Casimir bounds for Cr₁₆ as a square gyrobicupola

All 16 sites are Cr³⁺ (s = 3/2). H = Σ J Sᵢ·Sⱼ over 32 bonds (model values, cm⁻¹):
J = 20 on 1–2, 1–8, 2–3, 3–4, 4–5, 5–6, 6–7, 7–8
J = 6 on 1–9, 1–16, 2–9, 2–13, 3–10, 3–13, 4–10, 4–14, 5–11, 5–14, 6–11, 6–15, 7–12, 7–15, 8–12, 8–16, 9–10, 9–12, 10–11, 11–12, 13–14, 13–16, 14–15, 15–16
Bound E₀, the lowest of its 4.3×10⁹ energies, by splitting H into solvable pieces.

Bounds are rounded outwards (lower ones down, upper ones up). Gaps, the slack and its shares come from the printed numbers.

If H is a sum of pieces, E₀ is at least the sum of their lowest eigenvalues. S(A) sums the spins on the sites A, so S(A)² = Σ s(s+1) + 2Σ Sᵢ·Sⱼ. Two such spins of sizes a and b, coupled to c (written a ⊗ b → c), have S(A)·S(B) = [c(c+1) − a(a+1) − b(b+1)]/2. Images are under the 16 symmetries generated by (2 8)(3 7)(4 6)(9 16)(10 15)(11 14)(12 13) and (1 2)(3 8)(4 7)(5 6)(10 12)(13 16)(14 15).

Minimizing each bond, E₀ ≥ −8×20×(3/2)×(3/2 + 1) − 24×6×(3/2)×(3/2 + 1) = −1140. That would need S₁·S(2,8,9,16) = −4×3.75 = −15, below its minimum −10.5.

A star is a site with some of its neighbours. A linear program shares the couplings among stars:
  3 S₁·S(2,8,9,16) ≥ −3×(3/2)×(6 + 1) = −31.5 [8 images]
  3 S₉·S(1,2,10,12) ≥ −3×(3/2)×(6 + 1) = −31.5 [8 images]
  7 S₁·S(2,8) ≥ −7×(3/2)×(3 + 1) = −42 [8 images]
Pairs in several pieces get their full J: 2×7 + 2×3 = 20 on 1–2; 2×3 = 6 on 1–9, 9–10 (and pairs equivalent by symmetry). So E₀ ≥ −8×31.5 − 8×31.5 − 8×42 = −840. No weights do better: ⟨Sᵢ·Sⱼ⟩ = −3 on 1–2, 9–10; −2.25 on 1–9 (and images) obeys all such inequalities at this energy. But it makes S(1,2,9)² = 11.25 + 2×(−3 − 2×2.25) = −3.75, below its minimum 0.75.

Adding triangles:
  7 S₁·S(2,8) ≥ −7×(3/2)×(3 + 1) = −42 [8 images]
  3 S(1,2,9)² ≥ 3×(1/2)×(3/2) = 2.25 [8 images]
  3 S₉·S(10,12) ≥ −3×(3/2)×(3 + 1) = −18 [8 images]
Pairs in several pieces get their full J: 2×7 + 6 = 20 on 1–2; 2×3 = 6 on 9–10 (and pairs equivalent by symmetry). Subtract the squares' s(s+1) terms, 72×3.75 = 270. So E₀ ≥ −8×42 + 8×2.25 − 8×18 − 270 = −732. Bicliques such as S(1,12)·S(8,9) gain nothing.

S(A)², S(B)² and S(A)·S(B) commute, so mixed pieces are solvable too, bonded or not:
  −(9/20) S₁·S(3,7,9,10,12) + (3/40) S(3,7,9,10,12)² is least at 3/2 ⊗ 9/2 → 6: −(9/20)×(27/4) + (3/40)×(99/4) = −189/160 [16 images]
  −(3/10) S(1,2)·S(13,14,15,16) + (21/40) S(13,14,15,16)² is least at 3 ⊗ 0 → 3: −(3/10)×0 + (21/40)×0 = 0 [8 images]
  (93/20) S₁·S(2,8,9,16) + (4/5) S(2,8,9,16)² is least at 3/2 ⊗ 4 → 5/2: (93/20)×(−15/2) + (4/5)×20 = −151/8 [8 images]
  −(2/5) S(1,9)·S(3,13,16) + (1/10) S(1,9)² + (9/40) S(3,13,16)² is least at 3 ⊗ 5/2 → 11/2: −(2/5)×(15/2) + (1/10)×12 + (9/40)×(35/4) = 27/160 [16 images]
  −(1/5) S₁·S(3,13,16) + (3/40) S(3,13,16)² is least at 3/2 ⊗ 3/2 → 3: −(1/5)×(9/4) + (3/40)×(15/4) = −27/160 [16 images]
  (107/20) S₁·S(2,8) + (7/10) S(2,8)² is least at 3/2 ⊗ 3 → 3/2: (107/20)×(−6) + (7/10)×12 = −237/10 [8 images]
  −(3/5) S₁·S₅ ≥ −(3/5)×(3/2)×(3/2) = −27/20; likewise S₂·S₆, S₃·S₇ and S₄·S₈
  −(24/5) S₉·S₁₁ ≥ −(24/5)×(3/2)×(3/2) = −54/5; likewise S₁₀·S₁₂, S₁₃·S₁₅ and S₁₄·S₁₆
Pairs in several pieces get their full J: 2×107/20 + 2×93/20 = 20 on 1–2; 8/5 + 7/5 − 2×1/5 − 2×2/5 − 4×9/20 = 0 on 1–3; 4×3/20 − 3/5 = 0 on 1–5; 93/20 + 8/5 + 9/20 + 1/5 + 3×3/20 − 1/5 − 3/10 − 2/5 − 9/20 = 6 on 1–9; 9/20 + 2×3/20 − 3/10 − 9/20 = 0 on 1–10; 2×3/20 − 3/10 = 0 on 1–11; 8/5 + 3/20 − 1/5 − 3/10 − 2×2/5 − 9/20 = 0 on 1–12; 4×21/20 + 2×9/20 + 6×3/20 = 6 on 9–10; 4×21/20 + 4×3/20 − 24/5 = 0 on 9–11; 8/5 − 4×2/5 = 0 on 9–13 (and pairs equivalent by symmetry). Subtract the squares' s(s+1) terms, (386/5)×(15/4) = 579/2. So E₀ ≥ −16×189/160 − 8×151/8 + 16×27/160 − 16×27/160 − 8×237/10 − 4×27/20 − 4×54/5 − 579/2 = −3488/5.

Any state's mean energy bounds E₀ from above. A collinear state with 2, 4, 6, 8, 9, 11, 13, 15 down frustrates 1–16, 2–9, 2–13, 3–10, 5–14, 6–11, 6–15, 7–12 and gives −8×45 − 16×13.5 + 8×13.5 = −468. In a coupled state Sᵢ acts as gᵢS(A) (projection theorem), with g = 1 at first. Joining A to B adds the energy K times the product S(A)·S(B), where K = Σ J gᵢgⱼ over the bonds between them:
  Align S(1,7) to 3: g = 1/2.
  Align S(4,6) to 3: g = 1/2.
  Align S(9,11) to 3: g = 1/2.
  Align S(10,12) to 3: g = 1/2.
  Align S(13,15) to 3: g = 1/2.
  Align S(14,16) to 3: g = 1/2.
  S(1,7) with S₈, 3 ⊗ 3/2 → 3/2: product (3.75 − 12 − 3.75)/2 = −6, K = 2×20×(1/2) = 20, energy −120; g scales by (12 − 6)/3.75 = 8/5 and −3/5.
  S(13,15) with S(14,16), 3 ⊗ 3 → 0: product (0 − 12 − 12)/2 = −12, K = 4×6×(1/2)×(1/2) = 6, energy −72.
  S(4,6) with S₅, 3 ⊗ 3/2 → 3/2: product (3.75 − 12 − 3.75)/2 = −6, K = 2×20×(1/2) = 20, energy −120; g scales by (12 − 6)/3.75 = 8/5 and −3/5.
  S₂ with S(4,5,6), 3/2 ⊗ 3/2 → 3: product (12 − 3.75 − 3.75)/2 = 2.25, K = 0, energy 0; g scales by 1/2 and 1/2.
  S(9,11) with S(10,12), 3 ⊗ 3 → 0: product (0 − 12 − 12)/2 = −12, K = 4×6×(1/2)×(1/2) = 6, energy −72.
  S(1,7,8) with S₃, 3/2 ⊗ 3/2 → 3: product (12 − 3.75 − 3.75)/2 = 2.25, K = 0, energy 0; g scales by 1/2 and 1/2.
  S(1,3,7,8) with S(2,4,5,6), 3 ⊗ 3 → 0: product (0 − 12 − 12)/2 = −12, K = 2×20×(2/5)×(1/2) + 20×(1/2)×(1/2) + 20×(2/5)×(2/5) = 16.2, energy −194.4.
So E₀ ≤ −2×120 − 2×72 − 194.4 = −578.4, with S = 0.

method | certified E₀ | relative gap to −611.40
32 bonds | ≥ −1140.00 | 86%
+ 176 stars | ≥ −840.00 | 37%
+ 8 triangles | ≥ −732.00 | 20%
+ 10 bicliques | ≥ −732.00 | 20%
80 pieces as above | ≥ −697.60 | 14%
best mixed pieces found on pairs, ≤ 6 connected sites, stars or bicliques (0.1 s) | ≥ −694.59 | 14%
SDP, ⟨O†O⟩ ≥ 0 for O linear in the spins (12 moments, <0.1 s) | ≥ −807.01 | 32%
SDP, O quadratic (518 moments, 0.9 s) | ≥ −626.94 | 2.5%
collinear | ≤ −468.00 | 23%
coupled | ≤ −578.40 | 5.4%
matrix-product state (80 multiplets kept, S = 0, 7 s) | ≤ −611.40 | 0

Uncertified ⟨Sᵢ·Sⱼ⟩, averaged over images, in the matrix-product state (coupled state in brackets): −2.77 (−2.72) on 1–2, −0.30 (0.00) on 1–9, −2.93 (−3.00) on 9–10. The last split's slack, −611.4 + 697.6 = 86.2, divides among its pieces by how far their means in that state (from unrounded correlations) exceed their minima:
piece | mean | minimum | share with images
4.65 S₁·S(2,8,9,16) + 0.8 S(2,8,9,16)² | −13.67 | −18.875 | 48%
5.35 S₁·S(2,8) + 0.7 S(2,8)² | −21.83 | −23.7 | 17%
−0.4 S(1,9)·S(3,13,16) + 0.1 S(1,9)² + 0.225 S(3,13,16)² | 1.03 | 27/160 | 16%
−0.45 S₁·S(3,7,9,10,12) + 0.075 S(3,7,9,10,12)² | −0.68 | −189/160 | 9%
−0.2 S₁·S(3,13,16) + 0.075 S(3,13,16)² | 0.03 | −27/160 | 4%
−4.8 S₉·S₁₁ | −10.34 | −10.8 | 2%
−0.6 S₁·S₅ | −0.94 | −1.35 | 2%
−0.3 S(1,2)·S(13,14,15,16) + 0.525 S(13,14,15,16)² | 0.13 | 0 | 1%
Rounding makes the shares total 99%.